Choosing moments to bound the energy of the cation of vinylcyclobutadiene in the Hubbard model

The neutral parent is C₆H₆, with the SMILES C=CC1=CC=C1. Its six carbons, numbered in that order, have one π orbital each, and the six bonds are 1–2–3–4–5–6 and 3–6. The Hamiltonian is H = −Σ tᵢⱼhᵢⱼ + U Σ nᵢ↑nᵢ↓, where hᵢⱼ = Σσ (c†ᵢσ cⱼσ + h.c.) hops along a bond. The hopping tᵢⱼ is 1.1 on 1–2, 0.9 on 2–3, and 1 on the other bonds, with U = 2.

E₀ is the lowest energy of this finite lattice model with five π electrons. Which of 11 families of constraints raise a lower bound on it most cheaply?

Bounds are rounded outwards (lower ones down, upper ones up). Unless stated otherwise, gaps and percentages come from the printed numbers.

The Hückel levels are ±2.150, ±1.182 and 0 (twice), so five free electrons leave an open shell, with one in the two orbitals at 0, at a total of −6.66. With the interaction, the best determinant found gives E₀ ≤ −4.81522, and a Lanczos vector of spin 1/2 over 300 determinants gives E₀ ≤ −5.11827. Their difference, 0.30305, serves as the correlation energy.

A ground state chosen with total Sᶻ = ½ makes the matrix ⟨A†B⟩ positive semidefinite for A, B in any list of operators, and has ⟨A†(Σnᵢ − 5)⟩ = ⟨A†(Sᶻ − ½)⟩ = 0, so the least ⟨H⟩ under these conditions is a lower bound. The first list has 1, cᵢσ, nᵢ, nᵢ↑nᵢ↓, cᵢ↑cᵢ↓, the spins Sᵢ and their adjoints. Operators that lead to an impossible sector are set to annihilate the state. Averaging over the symmetry (4↔6) leaves 155 unknown moments, and the bound is −6.66433, which up to rounding is no better than dropping the interaction. No state has the optimal moments found. They make atom 2 empty, single and double with probabilities p₀ = 0.000, p₁ = 1.000 and p₂ = 0.000, for which Cauchy–Schwarz limits √(⟨h₁₂⟩² + ⟨h₂₃⟩²) to √(8p₁)(√p₀ + √p₂) = 0.00, yet they have √(1.699² + 0.965²) = 1.95.

At atom 3 the equations of motion are
  [c₃↑, H] = −0.9c₂↑ − c₄↑ − c₆↑ + 2n₃↓c₃↑,
  [n₃↓c₃↑, H] = 2n₃↓c₃↑ − 0.9(n₃↓c₂↑ − S⁻₃c₂↓ + c†₂↓c₃↑c₃↓) − (n₃↓c₄↑ − S⁻₃c₄↓ + c†₄↓c₃↑c₃↓) − (n₃↓c₆↑ − S⁻₃c₆↓ + c†₆↓c₃↑c₃↓).
They suggest some of these 11 candidates, each taken together with adjoints, spin-rotated images and i ↔ j:
- Hubbard operators: nᵢ↓cᵢ↑ on the 6 atoms
- bond hops: c†ᵢσ cⱼσ′ on the 6 bonds
- bond pairs: cᵢσ cⱼσ′ on the 6 bonds
- spin-dressed electrons: Sᶻᵢcⱼ↑ + S⁻ᵢcⱼ↓ on the 6 bonds
- charge-dressed electrons: nᵢcⱼ↑ on the 6 bonds
- electron triples: cᵢ↑cᵢ↓cⱼ↑ on the 6 bonds
- exchange operators: Sᵢ·Sⱼ on the 6 bonds
- distant spin dressings: Sᶻᵢcₖ↑ + S⁻ᵢcₖ↓ on the 5 pairs i, k two bonds apart
- distant hops: c†ᵢσ cₖσ′ on the 5 pairs i, k two bonds apart
- two-site density matrices: ρ ⪰ 0 on the 6 bonds
- three-site density matrices: ρ ⪰ 0 on the 7 connected triples

Each round tries every candidate left. The table gives the share of the remaining gap that it closes, and in brackets the moments that it adds. Of those that close at least 2% and a third of the round's largest share, the best per added moment is kept. A row ends when its family is kept. We stop after six rounds. Figures for sets whose bounds aren't printed use unrounded values.

candidate | round 1 | round 2 | round 3 | round 4 | round 5 | round 6
Hubbard operators | 77% (64) | 66% (40)
bond hops | 64% (208) | 40% (192) | 2% (192) | 11% (168) | 9% (127) | 6% (80)
bond pairs | 27% (96) | 19% (80) | 0.1% (80) | 0.1% (80) | 3% (67) | 0.5% (36)
spin-dressed electrons | 0% (153) | 28% (129) | 48% (185) | 47% (285)
charge-dressed electrons | 26% (142) | 18% (118) | 14% (174) | 18% (266) | 29% (294) | 34% (202)
electron triples | 0% (110) | 0.1% (94) | 0% (94) | 0% (94) | <0.1% (84) | 0.1% (32)
exchange operators | 0% (51) | 0% (51) | 0% (51) | 0% (51) | 0.2% (35) | 0% (22)
distant spin dressings | 0% (116) | 3% (116) | 62% (139)
distant hops | 0% (169) | 9% (169) | 1% (155) | 3% (137) | 3% (102) | 2% (87)
two-site density matrices | 47% (24)
three-site density matrices | 78% (733) | 59% (709) | 63% (687) | 56% (655) | 61% (526)

round | added | moments | largest block | seconds for the kept set | E₀ ≥ | gap/correlation energy
1 | two-site density matrices | 179 | 14 | 0.2 | −5.94252 | 272%
2 | Hubbard operators | 219 | 14 | 0.3 | −5.40256 | 94%
3 | distant spin dressings | 358 | 17 | 0.3 | −5.22550 | 35%
4 | spin-dressed electrons | 643 | 25 | 0.9 | −5.17496 | 19%
5 | three-site density matrices | 1169 | 25 | 3.7 | −5.14060 | 7.4%
6 | charge-dressed electrons | 1371 | 33 | 5.4 | −5.13303 | 4.9%

The spin-dressed electrons work together with the two-site density matrices: they raise the bound by under 0.001 in round 1, but by 0.228 in round 2. Once the Hubbard operators are in, the gain from bond hops falls from 0.328 to 0.007. Leaving one family out of the final set multiplies its gap by 1.00 (two-site density matrices), 6.4 (Hubbard operators), 3.2 (distant spin dressings), 2.3 (spin-dressed electrons), 2.7 (three-site density matrices) and 1.51 (charge-dressed electrons).

Here are some uncertified moments of the optima found, beside the symmetry-averaged trial state's. Some spin correlations are left out.

moment | round 1 | round 2 | round 6 | trial state
⟨n₁⟩ | 0.810 | 0.866 | 0.813 | 0.805
⟨n₂⟩ | 0.913 | 0.885 | 0.911 | 0.911
⟨n₃⟩ | 0.859 | 0.772 | 0.693 | 0.670
⟨n₄⟩ | 0.814 | 0.854 | 0.928 | 0.953
⟨n₅⟩ | 0.789 | 0.769 | 0.728 | 0.707
⟨n₁↑n₁↓⟩ | 0.066 | 0.067 | 0.084 | 0.084
⟨n₂↑n₂↓⟩ | 0.092 | 0.133 | 0.142 | 0.144
⟨n₃↑n₃↓⟩ | 0.026 | 0.067 | 0.077 | 0.074
⟨n₄↑n₄↓⟩ | 0.031 | 0.056 | 0.107 | 0.115
⟨n₅↑n₅↓⟩ | 0.038 | 0.051 | 0.069 | 0.070
⟨h₁₂⟩ | 1.440 | 1.484 | 1.545 | 1.565
⟨h₂₃⟩ | 1.199 | 1.012 | 0.967 | 0.955
⟨h₃₄⟩ | 0.923 | 0.852 | 0.849 | 0.846
⟨h₄₅⟩ | 1.001 | 1.008 | 1.018 | 1.024
⟨S₁·S₂⟩ | – | – | −0.353 | −0.358
⟨S₂·S₃⟩ | – | – | −0.117 | −0.107
⟨S₃·S₄⟩ | – | – | −0.102 | −0.097
⟨S₄·S₅⟩ | – | – | −0.168 | −0.168

The mean occupations per one-electron orbital, each rounded on its own, are:

level | round 1 | round 2 | round 6 | trial state
−2.150 | 1.962 | 1.934 | 1.946 | 1.950
−1.182 | 1.966 | 1.824 | 1.905 | 1.916
0.000 | 0.524 | 0.602 | 0.532 | 0.524
1.182 | 0.020 | 0.031 | 0.051 | 0.053
2.150 | 0.004 | 0.006 | 0.034 | 0.034

With the multipliers checked in interval arithmetic, the families kept give −5.13303 ≤ E₀ ≤ −5.11827. For other values of U, here is the bracket with the first list and Hubbard operators, and the share of it that one more family closes.

U | 1 | 4 | 8 | 16
E₀ ≤ | −5.801 | −4.180 | −3.266 | −2.642
E₀ ≥ | −5.919 | −4.917 | −4.384 | −3.991
bond hops | 10% | 9% | 7% | 5%
bond pairs | 0% | 3% | 2% | 1%
spin-dressed electrons | 50% | 60% | 62% | 61%
charge-dressed electrons | 26% | 25% | 34% | 43%
electron triples | 0% | 0% | 0.2% | 12%
exchange operators | 0% | 0% | 0% | 0%
distant spin dressings | 69% | 56% | 43% | 34%
distant hops | 0% | <0.1% | 0.2% | 0.3%
two-site density matrices | 11% | 26% | 40% | 59%
three-site density matrices | 66% | 71% | 76% | 80%